Choosing operators to bound an ionization energy: 6 electrons in 5 orbitals of vinyl chloride with its C2–H6 bond stretched to 1.25 Å

Vinyl chloride (C₂H₃Cl, SMILES C=CCl, with its heavy atoms numbered from the left), with its C2–H6 bond stretched from 1.08 to 1.25 Å. Bond lengths in Å: C1–C2 1.32. We keep 6 electrons in 5 localized RHF/6-31G orbitals, and freeze the other 26. Filled in the mean field: 1 = σ(C2–H6), 2 = p(Cl), 3 = π(C1–C2). Empty: 4 = π*(C1–C2), 5 = σ*(C2–H6).

Let a_p and b_p remove an up and a down electron from orbital p, and E_pq = a_p†a_q + b_p†b_q. Then H = Σ h_pq E_pq + ½ Σ (pq|rs) (E_pq E_rs − δ_qr E_ps) is defined by these rounded integrals, with h_pq = h_qp and (pq|rs) = (qp|rs) = (rs|pq). Any others are set to zero. That can drop small repulsion integrals, apart from their mean field, which we add to h. With that and the rounding, this H is only a model of the active space. Energies are in millihartree.
h11 = −2491, h22 = −1919, h33 = −2050, h44 = −1776, h55 = −1771, h15 = −236, h23 = −101, h24 = 37, h34 = 292
(11|11) = 643, (11|22) = 235, (11|33) = 366, (11|44) = 381, (11|55) = 608, (22|22) = 520, (22|33) = 232, (22|44) = 242, (22|55) = 232, (33|33) = 458, (33|44) = 466, (33|55) = 360, (44|44) = 495, (44|55) = 376, (55|55) = 622
(13|13) = 20, (14|14) = 26, (15|15) = 161, (23|23) = 4, (24|24) = 14, (34|34) = 141, (35|35) = 13, (45|45) = 18
(11|15) = 17, (11|23) = 15, (11|24) = −20, (11|34) = −111, (22|15) = 33, (22|23) = 8, (22|24) = 46, (22|34) = −42, (33|15) = 83, (33|24) = −34, (33|34) = −8, (44|15) = 93, (44|24) = −35, (44|34) = −2, (55|15) = −8, (55|23) = 14, (55|24) = −19, (55|34) = −107
(12|13) = 2, (12|14) = −3, (12|35) = 2, (12|45) = −2, (13|14) = −22, (13|35) = 14, (13|45) = −17, (14|35) = −16, (14|45) = 19, (15|23) = 5, (15|24) = −7, (15|34) = −42, (23|34) = −20, (24|34) = −7, (35|45) = −15

Let E₁ be the lowest energy of this finite-basis H for 6 electrons with total spin 0 (sector 1), and E₂ that for 5 electrons with total spin 1/2 (sector 2), in the same orbitals. To bound E₂ − E₁ we need both energies from both sides. ⟨H⟩ is linear in the moments γ_pq = ⟨E_pq⟩ and Γ(pq|rs) = ⟨E_pq E_rs⟩ − δ_qr γ_ps, the spin-free one- and two-electron reduced density matrices (RDMs). As H is real, we can take the state to be real, with γ_pq = γ_qp and Γ(pq|rs) = Γ(rs|pq) = Γ(qp|sr). Minimizing ⟨H⟩ over all values of the moments that meet a chosen set of necessary conditions is a semidefinite program, and gives a lower bound (the variational 2-RDM method, or bootstrap).

Our operators are the excitations E_pq, the triplet excitations M_pq = √6 b_p†a_q, the singlet pairs S_pq = b_q a_p + b_p a_q, the triplet pairs T_pq = √6 a_q a_p, the hole pairs S† and T†, and c_p = √2 a_p and c†. The square roots only clear fractions. Averaging a state over all directions of its spin leaves γ and Γ unchanged, so we always do so, for trial states too. Then γ and Γ determine the averages of our operators' products. Normal ordering gives
⟨E_pq†E_rs⟩ = δ_pr γ_qs + Γ(qp|rs)
⟨M_pq†M_rs⟩ = 3δ_pr γ_qs − Γ(qp|rs) − 2Γ(qs|rp)
⟨S_pq†S_rs⟩ = Γ(pr|qs) + Γ(ps|qr)
For holes, add 2δ_pq w_rs + 2δ_rs w_pq − δ_ps w_rq − δ_rq w_ps to each Γ(pq|rs), where w = δ − γ.

The N-representability conditions that we impose are:
- Sum rules, two for the number of electrons and one for the total spin: in sector 1, Σ γ_pp = 6, Σ_r Γ(pq|rr) = 5γ_pq and Σ_r Γ(pr|rq) = −γ_pq, and in sector 2, Σ γ_pp = 5, Σ_r Γ(pq|rr) = 4γ_pq and Σ Γ(pq|qp) = −4.
- Box bounds: 0 ≤ γ_pp ≤ 2, 0 ≤ Γ(pp|qq) ≤ 4, and any other γ is within ±1 and Γ within ±2.
- ⟨A†A⟩ ≥ 0 for each single operator A above.
- The square O†O has ⟨O†O⟩ ≥ 0 for every real combination O of the operators in a chosen basis, so that their moment matrix ⟨A†B⟩ is positive semidefinite. It has a block for each type of operator, and the constant 1 counts as type E. Complete blocks give the P (S, T), Q (S†, T†) and G (E, M) conditions.

This H is small enough to diagonalize, so we do that first. To make a trial state for each sector, we take the main kets of its exact lowest state, and optimize and round their amplitudes. Each trial state, which we don't normalize, gives an upper bound. In its kets, pq creates the singlet pair a_p†b_q† + a_q†b_p†, pp creates a_p†b_p†, and a lone p creates a_p†.
ψ₁ = 200|11 22 33⟩ − 42|11 22 44⟩ − 23|22 33 55⟩ − 6|13 22 45⟩ − 5|11 23 44⟩ + 5|22 44 55⟩ − 3|22 33 44⟩ − 2|11 33 44⟩ + |15 24 33⟩
Its energy is U₁ ≈ −8067.037, and its correlation energy, counted from its first ket, is 52. The orbitals hold 1.97, 2.00, 1.91, 0.09 and 0.03 electrons.

ψ₂ = 100|11 22 3⟩ − 81|11 33 2⟩ + 14|11 44 2⟩ − 10|22 55 3⟩ − 9|11 24 3⟩ + 9|33 55 2⟩ + 7|15 22 3⟩ + 6|11 22 4⟩ − 4|11 33 4⟩ + 4|15 22 4⟩ + 2|13 45 2⟩ + 2|14 22 5⟩ − 2|15 33 2⟩ − 2|22 33 4⟩ − 2|22 44 3⟩ − 2|44 55 2⟩ + |24 55 3⟩
Its energy is U₂ ≈ −7680.809, and its correlation energy, counted from the determinant of its most occupied natural orbitals, is 35. The orbitals hold 1.97, 1.59, 1.37, 0.04 and 0.03 electrons. We also solve each sector with complete blocks beforehand, and use those bounds and the exact energies to decide when to stop.

Each sector's gap is its U minus its lower bound, a gain is a rise of that bound, and the window on E₂ − E₁ is the sum of the two gaps. We use one basis for both sectors. We start with the operators that come nearest to annihilating ψ₁:
Block E: all but the constant, E11, E22, E33, E41, E42, E43, E51, E52 and E53
Block M: all but M41, M42, M43, M51, M52 and M53
Block S: all but S11, S12, S13, S22, S23 and S33
Block S†: all but S33†, S35†, S44†, S45† and S55†
Block T: all but T12, T13 and T23
Block T†: all but T35† and T45†
Block c: c4, c5
Block c†: c1†, c2†, c3†
The bounds are then −9019 and −8689.

At each step we look for single operators or groups of up to three that would rule out either sector's minimizer, and shortlist them by cheap estimates that use the trial states. We try each candidate by solving both sectors again, and keep the one that narrows the window most per operator. Those that we show or work through are picked afterwards: the winner, the best for each sector alone, and a sample that favours the better ones. We give each with the lowest eigenvalue that its block would have at each sector's minimizer. It can gain only where that is negative. Choices are made before rounding, and ties or very near ties are broken arbitrarily. Gains, losses and computed bounds follow from the rounded gaps, so a very small gain or loss shows as zero. Moments, matrix entries, weights and other diagnostics are each rounded from unrounded values, so they can disagree in the last digits, or show as zero when small. Numbers are computed in floating point unless they are called proved. Proved bounds are rounded outwards, and their differences come from the printed numbers. By the minimizer we mean the optimal moments, taken near their analytic centre if they aren't unique.

The dual solution is a certificate: it writes ⟨H⟩ as the bound plus nonnegative terms, such as weighted squares. A term's slack is its value in ψ, so the slacks add up to the gap and show where the bound, or ψ, falls short. In a tight certificate, an operator's square can therefore have a large weight only if the operator nearly annihilates ψ. A certificate's split into squares isn't unique, so squares that we quote in different places can come from different splits.

Step 1. The gaps are 952 and 1008. We try 17 candidates, and show 7.
The minimizer in sector 2 has Γ(15|15) = −2 (−0.21 in ψ₂; coefficient 161 in ⟨H⟩, counting every term with this moment), γ11 = 1.88, γ55 = 0.13, Γ(11|11) = 1.77 and Γ(55|55) = 0.11. For O = S11† + 0.6 S55†,
⟨O†O⟩ = [4 − 4γ11 + 2Γ(11|11)] + 0.36[4 − 4γ55 + 2Γ(55|55)] + 2.4Γ(15|15) = 0.02 + 1.33 − 4.80 = −3.45, against 1.0 in ψ₂.
add | eigenvalue in sector 1 | in sector 2 | gain in sector 1 | in sector 2
E22, E42, E51 | −3.3 | −4.2 | 536 | 550
E41 | −2.3 | −2.3 | 119 | 126
E51 | −2.7 | −2.7 | 477 | 467
M42 | −7.1 | −6.8 | 59 | 56
S11 | −4.3 | −4.3 | 352 | 346
S11, S23, S33 | −7.0 | −7.9 | 652 | 683
S55† | −2.9 | −3.0 | 302 | 285
We keep E51, which moves an electron from σ(C2–H6) to σ*(C2–H6). To see why E15 and E51 go together, note that E15|22 33 55⟩ = E51|11 22 33⟩. These kets have amplitudes −23 and 200 in ψ₁, so they cancel in E15 + 0.12 E51. Its square averages to 0.0020 in ψ₁, against 0.028 for E15 alone. The new certificate in sector 1 has E51 in the square of E15 − 0.52 E34 + 0.26 E51 − 0.09 E24 + …, with weight 304, and its cross terms with E51 supply all of the coefficient 161 of Γ(15|15) in ⟨H⟩.

Step 2. The gaps are 475 and 541. We try 17 candidates, and show 7.
Sector 1. Slack in each block or other part of the certificate, leaving out any that rounds to zero: box bounds 424, single operators 1, E 29, M 14, S 2, S† 4, T† 1.
The minimizer in sector 2 has Γ(24|34) = 2 (−0.08 in ψ₂; coefficient −14 in ⟨H⟩), γ33 = 1.15, γ44 = 0.13, Γ(22|44) = 0.04, Γ(24|42) = 0.03, Γ(33|44) = 0.08 and Γ(34|43) = −0.06. For O = M24 + 0.8 M43,
⟨O†O⟩ = [3γ44 − 2Γ(22|44) − Γ(24|42)] + 0.64[3γ33 − 2Γ(33|44) − Γ(34|43)] − 4.8Γ(24|34) = 0.28 + 2.14 − 9.60 = −7.18, against 3.1 in ψ₂.
add | eigenvalue 1 | eigenvalue 2 | gain 1 | gain 2
E43 | −2.2 | −2.4 | 269 | 294
E53 | −2.0 | −2.4 | 86 | 85
M43 | −7.4 | −7.9 | 307 | 337
M51 | −2.4 | −2.8 | 55 | 69
S11, S23, S33 | −6.1 | −7.2 | 341 | 393
S13 | −1.5 | −1.7 | 61 | 62
S33 | −4.0 | −5.3 | 249 | 297
We keep M43, which moves an electron from π(C1–C2) to π*(C1–C2) and flips its spin. The new certificate in sector 2 has M43 in the square of M34 − 0.52 M43 − 0.34 M15 + 0.31 M23 + …, with weight 45, and its cross terms with M43 supply all of the coefficient 141 of Γ(34|34) in ⟨H⟩.

Step 3. The gaps are 167.6 and 203.7. We try 18 candidates, and show 9.
Sector 1. Terms with most slack, taking at most one from each block: 26(2 + Γ(14|14)) has 51; the square of E15 − 0.46 E34 + 0.4 E51 − 0.16 E23 + … with weight 195 has 33; 14(2 + Γ(24|24)) has 28.
Sector 1. The off-diagonal moments that lower the minimizer's energy most, relative to ψ₁, are Γ(14|14) = −2 (−0.03 in ψ₁; coefficient 26 in ⟨H⟩), Γ(15|15) = −0.51 (−0.23 in ψ₁; coefficient 161 in ⟨H⟩) and Γ(15|34) = 0.51 (0.06 in ψ₁; coefficient −84 in ⟨H⟩).
Sector 2. Slack by part: box bounds 105, E 43, M 49, S 2, S† 4, T† 1.
Sector 2. Terms with most slack: 26(2 + Γ(14|14)) has 51; the square of E15 − 0.45 E34 + 0.41 E51 − 0.29 E55 + … with weight 193 has 36; the square of M34 − 0.52 M43 − 0.35 M15 + 0.29 M23 + … with weight 45 has 34.
Sector 2. Off the diagonal, the energy is lowered most by γ15 = 0.34 (0.09 in ψ₂; coefficient −472 in ⟨H⟩), γ34 = −0.12 (0.00 in ψ₂; coefficient 584 in ⟨H⟩) and Γ(15|15) = −0.56 (−0.21 in ψ₂; coefficient 161 in ⟨H⟩).
The minimizer in sector 2 has Γ(14|14) = −2 (−0.02 in ψ₂; coefficient 26 in ⟨H⟩), γ11 = 1.82, γ44 = 0.25, Γ(11|11) = 1.64 and Γ(44|44) = 0.03. For O = S11† + 0.7 S44†,
⟨O†O⟩ = [4 − 4γ11 + 2Γ(11|11)] + 0.49[4 − 4γ44 + 2Γ(44|44)] + 2.8Γ(14|14) = 0.00 + 1.50 − 5.60 = −4.10, against 1.9 in ψ₂.
add | eigenvalue 1 | eigenvalue 2 | gain 1 | gain 2
E42 | −1.3 | −1.3 | 27.4 | 20.9
E43 | −0.19 | −0.23 | 23.0 | 23.2
E53 | −1.4 | −1.5 | 32.2 | 28.5
M41 | −4.1 | −4.2 | 70.8 | 56.3
M53 | −4.1 | −4.6 | 42.2 | 37.0
S11 | −2.7 | −2.8 | 66.4 | 63.7
S11, S22 | −4.1 | −4.5 | 89.2 | 92.0
S33 | −2.7 | −3.6 | 41.8 | 50.9
S44† | −4.2 | −4.3 | 78.0 | 77.6
We keep S44†, which puts a singlet pair into π*(C1–C2). The new certificate in sector 1 has S44† in the square of S11† + 0.54 S22† − 0.5 S23† + 0.08 S44† + …, with weight 77, and its cross terms with S44† supply all of the coefficient 26 of Γ(14|14) in ⟨H⟩.

Step 4. The gaps are 89.6 and 126.1. We try 18 candidates, and show 6.
Sector 1. Terms with most slack: the square of E15 − 0.42 E34 + 0.39 E51 − 0.09 E24 + … with weight 208 has 33; 13(2 + Γ(35|35)) has 26.
Sector 1. Off the diagonal, the energy is lowered most by Γ(15|15) = −0.51 (−0.23 in ψ₁; coefficient 161 in ⟨H⟩), Γ(15|34) = 0.50 (0.06 in ψ₁; coefficient −84 in ⟨H⟩), Γ(35|35) = −2 (0.00 in ψ₁; coefficient 13 in ⟨H⟩) and Γ(34|34) = −0.51 (−0.40 in ψ₁; coefficient 141 in ⟨H⟩).
The minimizer in sector 2 has γ15 = 0.34 (0.09 in ψ₂; coefficient −472 in ⟨H⟩), Γ(15|15) = −0.55 (−0.21 in ψ₂; coefficient 161 in ⟨H⟩), γ11 = 1.81, γ55 = 0.19 and Γ(15|51) = 0.02. For O = E15 + 0.4 E51 − 0.4,
⟨O†O⟩ = [γ55 + Γ(15|51)] + 0.16[γ11 + Γ(15|51)] + 0.16 + 0.8Γ(15|15) − 1.12γ15 = 0.210 + 0.293 + 0.160 − 0.440 − 0.381 = −0.158, against 0.25 in ψ₂.
add | eigenvalue 1 | eigenvalue 2 | gain 1 | gain 2
1 | −0.000002 | −0.27 | 0.0 | 11.4
E11 | −0.010 | −0.27 | 0.5 | 9.0
E53 | −1.4 | −1.5 | 32.3 | 29.4
S33 | −2.7 | −3.6 | 41.1 | 50.7
S33†, S55† | −2.9 | −3.0 | 50.0 | 44.6
T12, T13 | 0.0005 | −0.11 | 0.0 | 0.2
We keep S33, which takes a singlet pair from π(C1–C2).

Step 5. The gaps are 48.5 and 75.4. We try 18 candidates, and show 8.
Sector 1. Slack by part: single operators 0.3, E 28.2, M 11.6, S 3.6, S† 4.4, T† 0.4.
Sector 1. Terms with most slack: the square of E15 − 0.46 E34 + 0.33 E51 + 0.14 E23 + … with weight 231 has 25; the square of M15 − 0.96 M34 + 0.39 M43 − 0.28 M24 + … with weight 20 has 6.
Sector 1. Off the diagonal, the energy is lowered most by Γ(15|34) = 0.55 (0.06 in ψ₁; coefficient −84 in ⟨H⟩), Γ(15|15) = −0.39 (−0.23 in ψ₁; coefficient 161 in ⟨H⟩), Γ(15|33) = −0.10 (0.00 in ψ₁; coefficient 166 in ⟨H⟩) and Γ(34|34) = −0.50 (−0.40 in ψ₁; coefficient 141 in ⟨H⟩).
The minimizer in sector 2 has Γ(11|11) = 1.73 (1.96 in ψ₂), Γ(15|15) = −0.48 (−0.21 in ψ₂; coefficient 161 in ⟨H⟩), γ11 = 1.854, γ55 = 0.15 and Γ(55|55) = 0.03. For O = S11† + 0.3 S55†,
⟨O†O⟩ = [4 − 4γ11 + 2Γ(11|11)] + 0.09[4 − 4γ55 + 2Γ(55|55)] + 1.2Γ(15|15) = 0.04 + 0.31 − 0.58 = −0.23, against 0.15 in ψ₂.
add | eigenvalue 1 | eigenvalue 2 | gain 1 | gain 2
E11 | −0.0022 | −0.17 | 0.3 | 8.0
E43 | −0.22 | −0.12 | 15.0 | 10.0
E53 | −0.0044 | −0.13 | 0.3 | 4.3
M41 | −0.31 | −0.21 | 10.8 | 6.1
S11 | −0.19 | −0.29 | 7.9 | 16.3
S13 | −0.13 | −0.21 | 6.2 | 5.7
S33†, S55† | −0.24 | −0.38 | 13.8 | 18.9
S55† | −0.15 | −0.33 | 10.8 | 14.8
We keep S55†, which puts a singlet pair into σ*(C2–H6). Note that S11†|22 55 3⟩ = S55†|11 22 3⟩. These kets have amplitudes −10 and 100 in ψ₂, so they cancel in S11† + 0.1 S55†. Its square averages to 0.0023 in ψ₂, against 0.045 for S11† alone. The new certificate in sector 2 has S55† in the square of S11† + 0.62 S15† + 0.24 S55† − 0.23 S34† + …, with weight 65, and its cross terms with S55† supply 63 of the coefficient 161 of Γ(15|15) in ⟨H⟩.

Step 6. The gaps are 37.7 and 60.6. We try 22 candidates, and show 7.
Sector 2. Terms with most slack: the square of E15 − 0.78 E34 + 0.36 E51 − 0.26 E55 + … with weight 126 has 19; the square of M34 − 0.89 M15 + 0.57 M44 − 0.48 M11 + … with weight 22 has 10; the square of S11† + 0.55 S22† + 0.37 S15† − 0.26 S34† + … with weight 62 has 5.
The minimizer in sector 1 has Γ(15|34) = 0.56 (0.06 in ψ₁; coefficient −84 in ⟨H⟩), γ33 = 1.83, γ55 = 0.05, Γ(15|51) = 0 and Γ(34|43) = 0.00. For O = E15 − 0.3 E43,
⟨O†O⟩ = [γ55 + Γ(15|51)] + 0.09[γ33 + Γ(34|43)] − 0.6Γ(15|34) = 0.050 + 0.165 − 0.336 = −0.121, against 0.16 in ψ₁.
add | eigenvalue 1 | eigenvalue 2 | gain 1 | gain 2
1 | −0.00020 | −0.10 | 0.1 | 5.8
E11 | −0.00035 | −0.079 | 0.1 | 4.3
E22, E43 | −0.25 | −0.32 | 20.4 | 24.7
E43 | −0.25 | −0.15 | 20.3 | 11.1
M51 | −0.15 | −0.28 | 3.9 | 7.3
S23 | −0.012 | −0.30 | 0.5 | 8.7
S45† | −0.15 | −0.15 | 8.9 | 6.1
We keep E43, which moves an electron from π(C1–C2) to π*(C1–C2). Note that E34|11 22 44⟩ = E43|11 22 33⟩. These kets have amplitudes −42 and 200 in ψ₁, so they cancel in E34 + 0.21 E43. Its square averages to 0.0029 in ψ₁, against 0.087 for E34 alone. The new certificate in sector 1 has E43 in the square of E15 − 0.56 E34 − 0.28 E24 − 0.16 E43 + …, with weight 124, and its cross terms with E43 supply −41 of the coefficient −84 of Γ(15|34) in ⟨H⟩.

Step 7. The gaps are 17.42 and 49.5. We try 19 candidates, and show 10.
Sector 2. Slack by part: E 17, M 19, S 4, S† 9, T† 1.
Sector 2. Off the diagonal, the energy is lowered most by γ34 = −0.05 (0.00 in ψ₂; coefficient 584 in ⟨H⟩), Γ(15|15) = −0.38 (−0.21 in ψ₂; coefficient 161 in ⟨H⟩) and γ15 = 0.123 (0.091 in ψ₂; coefficient −472 in ⟨H⟩).
The minimizer in sector 2 has Γ(15|15) = −0.38 (−0.21 in ψ₂; coefficient 161 in ⟨H⟩), Γ(55|55) = 0.000 (0.022 in ψ₂) and Γ(11|11) = 1.86. For O = S55 + 0.2 S11,
⟨O†O⟩ = 2Γ(55|55) + 0.08Γ(11|11) + 0.8Γ(15|15) = 0.000 + 0.149 − 0.304 = −0.155, against 0.036 in ψ₂.
add | eigenvalue 1 | eigenvalue 2 | gain 1 | gain 2
1 | −0.00081 | −0.13 | 0.08 | 8.4
E11 | −0.0012 | −0.11 | 0.11 | 6.1
E22 | −0.00082 | −0.22 | 0.09 | 13.6
E33 | −0.00076 | −0.16 | 0.07 | 6.3
E41 | −0.050 | −0.069 | 1.55 | 3.8
E53 | −0.072 | −0.093 | 2.85 | 2.8
M51 | −0.26 | −0.30 | 6.53 | 8.0
M53 | −0.065 | −0.093 | 1.21 | 3.2
S11 | −0.10 | −0.18 | 6.65 | 10.5
S35† | −0.014 | −0.0011 | 0.35 | 0.0
We keep S11, which takes a singlet pair from σ(C2–H6). Note that S55|22 55 3⟩ = S11|11 22 3⟩. These kets have amplitudes −10 and 100 in ψ₂, so they cancel in S55 + 0.1 S11. Its square averages to 0.00040 in ψ₂, against 0.043 for S55 alone. The new certificate in sector 2 has S11 in the square of S15 − 0.92 S55 − 0.21 S11 − 0.16 S44 + …, with weight 72, and its cross terms with S11 supply 56 of the coefficient 161 of Γ(15|15) in ⟨H⟩.

Step 8. The gaps are 10.77 and 39.0. We try 18 candidates, and show 6.
The minimizer in sector 2 has Γ(22|34) = −0.14 (0.04 in ψ₂; coefficient −84 in ⟨H⟩) and Γ(23|34) = 0.24 (0.03 in ψ₂; coefficient −40 in ⟨H⟩). For A = E34, B = E23, C = E22 and D = E43,
⟨A†A⟩ = γ44 + Γ(34|43) = 0.070
⟨A†B⟩ = Γ(23|43) = 0.032, ⟨B†B⟩ = γ33 + Γ(23|32) = 0.42
⟨A†C⟩ = Γ(22|34) = −0.14, ⟨B†C⟩ = γ23 + Γ(22|23) = 0.88, ⟨C†C⟩ = γ22 + Γ(22|22) = 2.73
⟨A†D⟩ = Γ(34|34) = −0.21, ⟨B†D⟩ = Γ(23|34) = 0.24, ⟨C†D⟩ = Γ(22|34) = −0.14, ⟨D†D⟩ = γ33 + Γ(34|43) = 1.31
So O = A − 0.8B + 0.3C + 0.3D has ⟨O†O⟩ = −0.12, against 0.079 in ψ₂.
add | eigenvalue 1 | eigenvalue 2 | gain 1 | gain 2
E22 | −0.00024 | −0.22 | 0.01 | 11.8
E53 | −0.040 | −0.049 | 2.39 | 0.9
M51 | −0.16 | −0.18 | 4.41 | 5.0
S13 | −0.062 | −0.10 | 2.75 | 3.4
S33† | −0.077 | −0.25 | 1.48 | 3.9
S45† | −0.061 | −0.089 | 2.69 | 2.4
We keep E22, which counts the electrons in p(Cl). Note that E23|11 33 2⟩ = −0.5 E22|11 22 3⟩. These kets have amplitudes −81 and 100 in ψ₂, so they cancel in E23 − 0.41 E22. Its square averages to 0.075 in ψ₂, against 0.39 for E23 alone. The new certificate in sector 2 has E22 in the square of E15 − 0.78 E34 − 0.33 E24 + 0.31 E23 − 0.26 E22 + …, with weight 76, and its cross terms with E22 supply 13 of the coefficient 74 of γ24 in ⟨H⟩.

Step 9. The gaps are 10.76 and 27.17. We try 16 candidates, and show 6.
Sector 1. Terms with most slack: the square of M34 − 0.58 M15 + 0.45 M11 − 0.37 M24 + … with weight 49 has 3.5; the square of E45 − 0.77 E35 − 0.75 E31 + 0.44 E14 + … with weight 70 has 2.4.
Sector 1. Off the diagonal, the energy is lowered most by Γ(14|35) = 0.28 (0.06 in ψ₁; coefficient −32 in ⟨H⟩), Γ(15|34) = 0.14 (0.06 in ψ₁; coefficient −84 in ⟨H⟩), Γ(15|15) = −0.27 (−0.23 in ψ₁; coefficient 161 in ⟨H⟩) and γ34 = −0.005 (0.000 in ψ₁; coefficient 584 in ⟨H⟩).
Sector 2. Slack by part: single operators 0.8, E 6.7, M 13.7, S 2.3, S† 3.2, T 0.3, T† 0.2.
The minimizer in sector 1 has Γ(14|35) = 0.28 (0.06 in ψ₁; coefficient −32 in ⟨H⟩) and Γ(15|34) = 0.14 (0.06 in ψ₁; coefficient −84 in ⟨H⟩). For A = S13† and B = S45†,
⟨A†A⟩ = 2 − γ11 − γ33 + Γ(11|33) + Γ(13|31) = 0.036
⟨A†B⟩ = Γ(14|35) + Γ(15|34) = 0.42, ⟨B†B⟩ = 2 − γ44 − γ55 + Γ(44|55) + Γ(45|54) = 1.88
So O = A − 0.2B has ⟨O†O⟩ = −0.057, against 0.037 in ψ₁.
add | eigenvalue 1 | eigenvalue 2 | gain 1 | gain 2
E41 | −0.037 | −0.054 | 1.82 | 2.04
M51 | −0.16 | −0.17 | 4.41 | 3.91
S13 | −0.062 | −0.11 | 2.74 | 4.07
S23 | −0.012 | −0.26 | 0.36 | 6.59
S45† | −0.061 | −0.077 | 2.70 | 3.00
T35† | −0.0025 | −0.012 | 0.04 | 0.03
We keep M51, which moves an electron from σ(C2–H6) to σ*(C2–H6) and flips its spin.

Step 10. The gaps are 6.35 and 23.26. We try 20 candidates, and show 10.
Sector 1. Slack by part: E 3.1, M 1.0, S 0.5, S† 1.1, T† 0.7.
Sector 2. Terms with most slack: the square of M44 + 0.86 M34 − 0.77 M15 − 0.43 M24 + … with weight 23 has 5; the square of E15 − 0.51 E34 + 0.26 E23 + 0.24 E24 + … with weight 86 has 2.7; the square of S22† + 0.58 S11† − 0.14 S34† + 0.13 S23† + … with weight 77 has 1.6.
The minimizer in sector 2 has Γ(33|33) = 0.73 (0.77 in ψ₂) and Γ(13|13) = −0.026 (−0.001 in ψ₂; coefficient 20 in ⟨H⟩). For A = S33†, B = S11† and C = S44†,
⟨A†A⟩ = 4 − 4γ33 + 2Γ(33|33) = 0
⟨A†B⟩ = 2Γ(13|13) = −0.05, ⟨B†B⟩ = 4 − 4γ11 + 2Γ(11|11) = 0.07
⟨A†C⟩ = 2Γ(34|34) = −0.40, ⟨B†C⟩ = 2Γ(14|14) = −0.16, ⟨C†C⟩ = 4 − 4γ44 + 2Γ(44|44) = 3.82
So O = A + 0.5B + 0.1C has ⟨O†O⟩ = −0.090, against 0.050 in ψ₂.
add | eigenvalue 1 | eigenvalue 2 | gain 1 | gain 2
1 | −0.0014 | −0.031 | 0.13 | 2.54
E11 | −0.0093 | −0.049 | 0.70 | 3.15
E11, E33 | −0.023 | −0.090 | 1.27 | 7.89
E33 | −0.010 | −0.082 | 0.60 | 2.94
E42 | −0.0051 | −0.049 | 0.24 | 1.90
M53 | −0.016 | −0.066 | 0.33 | 0.71
S13 | −0.0019 | −0.041 | 0.02 | 1.12
S23 | −0.014 | −0.37 | 0.50 | 7.76
S33† | −0.072 | −0.10 | 1.87 | 1.73
S45† | −0.0062 | −0.066 | 0.19 | 2.18
We keep S23, which takes a singlet pair from p(Cl) and π(C1–C2). The new certificate in sector 2 has S23 in the square of S34 + 0.78 S44 + 0.59 S15 − 0.24 S23 + …, with weight 51, and its cross terms with S23 supply −24 of the coefficient −68 of Γ(24|33) in ⟨H⟩.

Step 11. The gaps are 5.85 and 15.50. We try 19 candidates, and show 9.
The minimizer in sector 1 has Γ(33|55) = 0.072 (0.053 in ψ₁) and Γ(15|34) = 0.14 (0.06 in ψ₁; coefficient −84 in ⟨H⟩). For A = M35 and B = M41,
⟨A†A⟩ = 3γ55 − 2Γ(33|55) − Γ(35|53) = 0.001
⟨A†B⟩ = −Γ(14|35) − 2Γ(15|34) = −0.33, ⟨B†B⟩ = 3γ11 − 2Γ(11|44) − Γ(14|41) = 5.61
So O = A + 0.06B has ⟨O†O⟩ = −0.018, against 0.0081 in ψ₁.
add | eigenvalue 1 | eigenvalue 2 | gain 1 | gain 2
E11 | −0.0088 | −0.046 | 0.65 | 2.57
E42 | −0.0026 | −0.013 | 0.08 | 0.29
M41 | −0.023 | −0.023 | 0.64 | 0.42
M42 | −0.0075 | −0.056 | 0.38 | 0.98
S13 | −0.0058 | −0.035 | 0.17 | 0.94
S33† | −0.066 | −0.11 | 1.79 | 1.84
S35† | −0.00080 | −0.018 | 0.04 | 0.13
S35†, S45† | −0.0041 | −0.040 | 0.16 | 1.26
S45† | −0.0041 | −0.021 | 0.12 | 0.61
We keep S33†, which puts a singlet pair into π(C1–C2). The new certificate in sector 2 has S33† in the square of S33† + 0.38 S11† + 0.3 S34† + 0.04 S55† + …, with weight 25, and its cross terms with S33† supply 4.0 of the coefficient 13 of Γ(35|35) in ⟨H⟩.

Step 12. The gaps are 4.06 and 13.66. We try 19 candidates, and show 6.
Sector 1. Off the diagonal, the energy is lowered most by Γ(15|34) = 0.10 (0.06 in ψ₁; coefficient −84 in ⟨H⟩), Γ(15|15) = −0.238 (−0.226 in ψ₁; coefficient 161 in ⟨H⟩), Γ(15|33) = −0.011 (0.000 in ψ₁; coefficient 166 in ⟨H⟩) and Γ(24|33) = 0.017 (0.000 in ψ₁; coefficient −68 in ⟨H⟩).
Sector 2. Slack by part: E 3.2, M 5.6, S 1.4, S† 2.9, T 0.3, T† 0.3.
The minimizer in sector 2 has Γ(15|22) = 0.185 (0.165 in ψ₂; coefficient 66 in ⟨H⟩) and Γ(11|15) = 0.073 (0.101 in ψ₂; coefficient 34 in ⟨H⟩). For A = E15, B = E22, C = E11 and D = E51,
⟨A†A⟩ = γ55 + Γ(15|51) = 0.0508
⟨A†B⟩ = Γ(15|22) = 0.185, ⟨B†B⟩ = γ22 + Γ(22|22) = 2.702
⟨A†C⟩ = γ15 + Γ(11|15) = 0.137, ⟨B†C⟩ = Γ(11|22) = 3.076, ⟨C†C⟩ = γ11 + Γ(11|11) = 3.89
⟨A†D⟩ = Γ(15|15) = −0.222, ⟨B†D⟩ = Γ(15|22) = 0.185, ⟨C†D⟩ = Γ(11|15) = 0.07, ⟨D†D⟩ = γ11 + Γ(15|51) = 1.96
So O = A − 0.33B + 0.2C + 0.14D has ⟨O†O⟩ = −0.010, against 0.021 in ψ₂.
add | eigenvalue 1 | eigenvalue 2 | gain 1 | gain 2
1 | −0.00033 | −0.031 | 0.04 | 2.14
E11 | −0.0024 | −0.051 | 0.30 | 2.58
E33 | −0.0017 | −0.063 | 0.09 | 1.82
E42 | −0.00072 | −0.0067 | 0.03 | 0.21
S13 | −0.010 | −0.034 | 0.56 | 1.13
S45† | −0.011 | −0.021 | 0.63 | 0.91
We keep E11, which counts the electrons in σ(C2–H6). The sum E11 + E55 counts the electrons in σ(C2–H6) and σ*(C2–H6) together, and that number fluctuates much less than its parts: its variance is 0.0018 in ψ₂, against 0.053 for E11 alone. The new certificate in sector 2 has E11 in the square of E24 − 0.88 E15 + 0.73 E34 − 0.42 E55 − 0.38 E11 + …, with weight 50, and its cross terms with E11 supply −38 of the coefficient −40 of Γ(11|24) in ⟨H⟩.

Step 13. The gaps are 3.76 and 11.08. We try 20 candidates, and show 10.
The minimizer in sector 1 has Γ(35|53) = −0.032 (−0.027 in ψ₁; coefficient 13 in ⟨H⟩) and Γ(14|41) = −0.094 (−0.087 in ψ₁; coefficient 26 in ⟨H⟩). For A = E35, B = E14 and C = E41,
⟨A†A⟩ = γ55 + Γ(35|53) = 0.0008
⟨A†B⟩ = Γ(14|53) = 0.0002, ⟨B†B⟩ = γ44 + Γ(14|41) = 0.000
⟨A†C⟩ = Γ(14|35) = 0.080, ⟨B†C⟩ = Γ(14|14) = −0.045, ⟨C†C⟩ = γ11 + Γ(14|41) = 1.87
So O = A − 0.7B − 0.06C has ⟨O†O⟩ = −0.0061, against 0.0032 in ψ₁.
add | eigenvalue 1 | eigenvalue 2 | gain 1 | gain 2
1 | −0.00083 | −0.0041 | 0.33 | 1.44
E33 | −0.0042 | −0.018 | 0.33 | 1.44
E41 | −0.0049 | −0.016 | 0.29 | 0.42
E52, E53 | −0.0042 | −0.059 | 0.24 | 1.73
M42 | −0.0051 | −0.064 | 0.20 | 1.29
M53 | −0.012 | −0.017 | 0.26 | 0.10
S45† | −0.012 | −0.020 | 0.59 | 0.39
T12, T13 | 0.0013 | −0.015 | 0.00 | 0.12
T35† | −0.00064 | 0 | 0.01 | 0.00
T45† | −0.00084 | 0 | 0.02 | 0.00
We keep the constant.

Step 14. The gaps are 3.43 and 9.64. We try 20 candidates, and show 7.
Sector 1. Slack by part: E 1.88, M 0.61, S 0.15, S† 0.38, T† 0.41.
Sector 2. Terms with most slack: the square of M34 + 0.73 M44 − 0.53 M15 + 0.42 M11 + … with weight 32 has 1.9; the square of S22† + 0.82 S11† + 0.41 S15† − 0.14 S34† + … with weight 53 has 1.4.
The minimizer in sector 1 has Γ(35|53) = −0.032 (−0.027 in ψ₁; coefficient 13 in ⟨H⟩) and Γ(14|14) = −0.060 (−0.028 in ψ₁; coefficient 26 in ⟨H⟩). For A = E35, B = E14 and C = E41,
⟨A†A⟩ = γ55 + Γ(35|53) = 0.0003
⟨A†B⟩ = Γ(14|53) = 0.0000, ⟨B†B⟩ = γ44 + Γ(14|41) = 0.000
⟨A†C⟩ = Γ(14|35) = 0.081, ⟨B†C⟩ = Γ(14|14) = −0.060, ⟨C†C⟩ = γ11 + Γ(14|41) = 1.87
So O = A − 0.8B − 0.1C has ⟨O†O⟩ = −0.0068, against 0.0091 in ψ₁.
add | eigenvalue 1 | eigenvalue 2 | gain 1 | gain 2
E41 | −0.0060 | −0.017 | 0.38 | 0.32
E52 | −0.00063 | −0.028 | 0.02 | 0.59
E52, E53 | −0.0051 | −0.051 | 0.27 | 1.34
M42 | −0.0052 | −0.069 | 0.27 | 1.03
S22 | −0.00057 | −0.055 | 0.03 | 0.56
S45† | −0.013 | −0.014 | 0.71 | 0.23
T23 | 0.0003 | −0.00084 | 0.00 | 0.04
We keep M42, which moves an electron from p(Cl) to π*(C1–C2) and flips its spin. The new certificate in sector 2 has M42 in the square of M15 − 0.63 M44 + 0.51 M34 + 0.38 M24 − 0.08 M42 + …, with weight 23, and its cross terms with M42 supply 4.3 of the coefficient 14 of Γ(24|24) in ⟨H⟩.

Step 15. The gaps are 3.16 and 8.61. We try 20 candidates, and show 7.
Sector 2. Off the diagonal, the energy is lowered most by Γ(11|34) = 0.026 (0.003 in ψ₂; coefficient −222 in ⟨H⟩), Γ(34|34) = −0.155 (−0.133 in ψ₂; coefficient 141 in ⟨H⟩) and Γ(15|34) = 0.089 (0.054 in ψ₂; coefficient −84 in ⟨H⟩).
The minimizer in sector 1 has Γ(15|34) = 0.081 (0.058 in ψ₁; coefficient −84 in ⟨H⟩). For A = S13† and B = S45†,
⟨A†A⟩ = 2 − γ11 − γ33 + Γ(11|33) + Γ(13|31) = 0.000
⟨A†B⟩ = Γ(14|35) + Γ(15|34) = 0.159, ⟨B†B⟩ = 2 − γ44 − γ55 + Γ(44|55) + Γ(45|54) = 1.88
So O = A − 0.1B has ⟨O†O⟩ = −0.013, against 0.0037 in ψ₁.
add | eigenvalue 1 | eigenvalue 2 | gain 1 | gain 2
E41, E53 | −0.0064 | −0.012 | 0.35 | 0.33
E42 | −0.00022 | −0.011 | 0.03 | 0.65
E52 | −0.00012 | −0.0023 | 0.00 | 0.08
E52, E53 | −0.0054 | −0.016 | 0.21 | 0.57
E53 | −0.0052 | −0.0065 | 0.20 | 0.11
S12 | 0 | −0.00076 | 0.00 | 0.00
S45† | −0.013 | −0.010 | 0.66 | 0.29
We keep S45†, which puts a singlet pair into π*(C1–C2) and σ*(C2–H6).

With 15 operators added, the gaps are 2.500 and 8.32. We stop here, because little is left to gain in this way. Complete blocks would leave 2.402 and 6.79. This is what each of the earlier choices is now worth:
operators | loss in sector 1 if removed | in sector 2
E51 | 10.44 | 14.49
M43 | 2.41 | 3.65
S44† | 1.72 | 1.70
S33 | 0.70 | 10.80
S55† | 0.65 | 1.46
E43 | 18.70 | 13.47
S11 | 0.53 | 0.50
E22 | 0.054 | 4.94
M51 | 1.56 | 2.98
S23 | 0.046 | 3.72
S33† | 1.26 | 1.06
E11 | 0.87 | 1.71
1 | 0.55 | 1.37
M42 | 0.221 | 1.09

The sum-of-squares certificate for the conditions that we chose, rounded to rational numbers and verified in exact arithmetic, proves E₁ ≥ −8069.538. These are some of its main squares:
weight | operator | slack
314 | E15 − 0.34 E55 − 0.33 E11 + 0.88 + … | 0.25
188 | E55 + 0.99 E11 − 0.32 E34 − 2.26 + … | 0.19
84 | S11† + 0.24 S15† + 0.14 S33† + 0.12 S55† + … | 0.10
68 | M34 + 0.51 M11 + 0.4 M55 − 0.28 M24 + … | 0.41
The sum E11 + E55 counts the electrons in σ(C2–H6) and σ*(C2–H6) together, and that number fluctuates much less than its parts: its variance is 0.00085 in ψ₁, against 0.055 for E55 alone.

The sum-of-squares certificate for the conditions that we chose, rounded to rational numbers and verified in exact arithmetic, proves E₂ ≥ −7689.13. These are some of its main squares:
weight | operator | slack
305 | E15 − 0.3 E11 − 0.2 E55 + 0.66 + … | 0.5
126 | S34 + 0.44 S44 + 0.21 S33 − 0.15 S15 + … | 0.1
117 | E11 + E55 − 0.28 E34 − 1.99 + … | 0.3
29 | M34 + 0.45 M44 + 0.39 M24 − 0.3 M33 + … | 0.8

With the trial states, we have proved −8069.54 ≤ E₁ ≤ −8067.03 and −7689.13 ≤ E₂ ≤ −7680.80, and so 377.90 ≤ E₂ − E₁ ≤ 388.74. In particular, sector 1 is the lower. This holds for this rounded H, and is not a bound for the real molecule. Our earlier diagonalization gave E₂ − E₁ ≈ 385.67.